Bottom of the lowest band, from local energies, in a hexagonal lattice with space group P6̄m2

A particle in the infinite continuum has H = −∇² + V, where

V = 0.1 C₁ − 0.1 C₂
C₁ = sin x − sin y − sin(x − y)
C₂ = [cos x + cos y + cos(x − y)] cos z

The coordinates are the phases bᵢ·r of the cell's reciprocal basis, so ∇² = ∂x² + ∂x∂y + ∂y² + 1.5∂z², with energies in units of ħ²b₁²/2m. Reciprocal vectors G = (h, j, l) have integer entries, and |G|² = h² + hj + j² + 1.5l². Bound the least energy E₀, which is measured from V's mean.

Bounds are rounded outwards (lower ones down, upper ones up). Percentages come from the printed numbers.

Term by term V ≥ −(0.1×3 + 0.1×3) = −0.6, and subdividing the cell proves V ≥ v = −0.41. To improve on E₀ ≥ −0.41, write H = (∇ + ∇S)†·(∇ + ∇S) + ε, with S real and periodic. Here ε = V + ∇²S − |∇S|² is the local energy of exp(−S). The first term is nonnegative and annihilates exp(−S), so min ε ≤ E₀ ≤ max ε (Barta).

Build S from C₁ and C₂. Each symmetrized wave C below has −∇²C = tC, so its coefficient in ∇Cᵢ·∇Cⱼ is that in CᵢCⱼ times (tᵢ + tⱼ − t)/2.

wave | t | size at most
C₁ | 1 | 3
C₂ | 2.5 | 3
C₃ = cos x + cos y + cos(x − y) | 1 | 3
C₄ = [sin x − sin y − sin(x − y)] cos z | 2.5 | 3
C₅ = cos(2x − y) + cos(x − 2y) + cos(x + y) | 3 | 3
C₆ = cos 2x + cos 2y + cos(2x − 2y) | 4 | 3
C₇ = [sin 2x − sin 2y − sin(2x − 2y)] cos z | 5.5 | 3
C₈ = cos 2z | 6 | 1
C₉ = [cos x + cos y + cos(x − y)] cos 2z | 7 | 3
C₁₀ = [cos(2x − y) + cos(x − 2y) + cos(x + y)] cos 2z | 9 | 3
C₁₁ = [cos 2x + cos 2y + cos(2x − 2y)] cos 2z | 10 | 3

C₁² = 3/2 − C₃ + C₅ − (1/2) C₆, so |∇C₁|² = 3/2 − (1/2) C₃ − (1/2) C₅ + (1/2) C₆
C₁C₂ = −C₄ + (1/2) C₇, so ∇C₁·∇C₂ = −(1/2) C₄ − (1/2) C₇
C₂² = 3/4 + (1/2) C₃ + (1/2) C₅ + (1/4) C₆ + (3/4) C₈ + (1/2) C₉ + (1/2) C₁₀ + (1/4) C₁₁, so |∇C₂|² = 15/8 + C₃ + (1/2) C₅ + (1/8) C₆ − (3/8) C₈ − (1/2) C₉ − C₁₀ − (5/8) C₁₁

For S = s₁C₁ + s₂C₂, ε has mean −1.5 s₁² − 1.875 s₂², and its terms include C₁ times 0.1 − s₁ and C₂ times −0.1 − 2.5 s₂.

The coefficients 0.1 and −0.04 would make ∇²S cancel V. Taking just that, S = 0.1 C₁ − 0.04 C₂ gives
ε = −0.018 + 0.0034 C₃ − 0.004 C₄ + 0.0042 C₅ − 0.0052 C₆ − 0.004 C₇ + 0.0006 C₈ + 0.0008 C₉ + 0.0016 C₁₀ + 0.001 C₁₁.
The waves add up to at most 0.07320 in size, so E₀ ≥ −0.0912.

Tuned for the true minimum, S = 0.093 C₁ − 0.041 C₂ gives
ε = −0.016125375 + 0.007 C₁ + 0.0025 C₂ + 0.0026435 C₃ − 0.003813 C₄ + 0.003484 C₅ − 0.004534625 C₆ − 0.003813 C₇ + 0.000630375 C₈ + 0.0008405 C₉ + 0.001681 C₁₀ + 0.001050625 C₁₁.
At (0, π, π/2), ε ≈ −0.0371, and subdivision proves −0.0396 ≤ ε ≤ 0.022 everywhere.

Since min ε is concave in S, it can be maximized numerically, and then proved by subdivision. The listed waves join S in order of their terms' sizes in the last ε above. The shortfall is measured from the upper end of −0.017950 ≤ E₀ ≤ −0.017949, which Ritz's method and a Schur complement give in 790 fully symmetric functions (the ground state is positive, so it has that symmetry).

waves in S | rounded coefficients of C₁, C₂ | E₀ ≥ | relative shortfall | time
C₁ and C₂ | 0.093, −0.041 | −0.0396 | 121% | 92 ms
+ C₄, C₆ | 0.099, −0.040 | −0.0303 | 69% | 0.1 s
+ C₃, C₅, C₇ | 0.10, −0.040 | −0.0226 | 26% | 0.2 s
+ C₈, C₉, C₁₀, C₁₁ | 0.100, −0.040 | −0.0199 | 11% | 1.2 s
+ 11 more from the previous row's ε | 0.100, −0.040 | −0.01846 | 2.8% | 0.7 s

Second-order perturbation theory gives −0.1²×(3/2)/1 − 0.1²×(3/4)/2.5 ≈ −0.01800, which is provably too low, by about 0.28% of |E₀|.

Scale V by λ, and compare the first row's bound and relative shortfall with those of the Schur complement on the 6 functions of least t, which lowers λV among the rest to a floor proved afresh for each λ. Barta's bounds use the unrounded coefficients.

λ | E₀ at most | floor of λV | rounded coefficients in S | Barta | Schur
0.25 | −0.001124802 | −0.103 | 0.025, −0.010 | −0.00264 (135%) | −0.001124814 (0.0011%)
1 | −0.017949 | −0.41 | 0.093, −0.041 | −0.0396 (121%) | −0.017962 (0.072%)
4 | −0.276 | −1.64 | 0.30, −0.15 | −0.466 (69%) | −0.290 (5.1%)
16 | −3.05 | −6.56 | 0.57, −0.47 | −3.58 (17%) | −4.68 (53%)

Barta's bound is the higher only at λ = 16.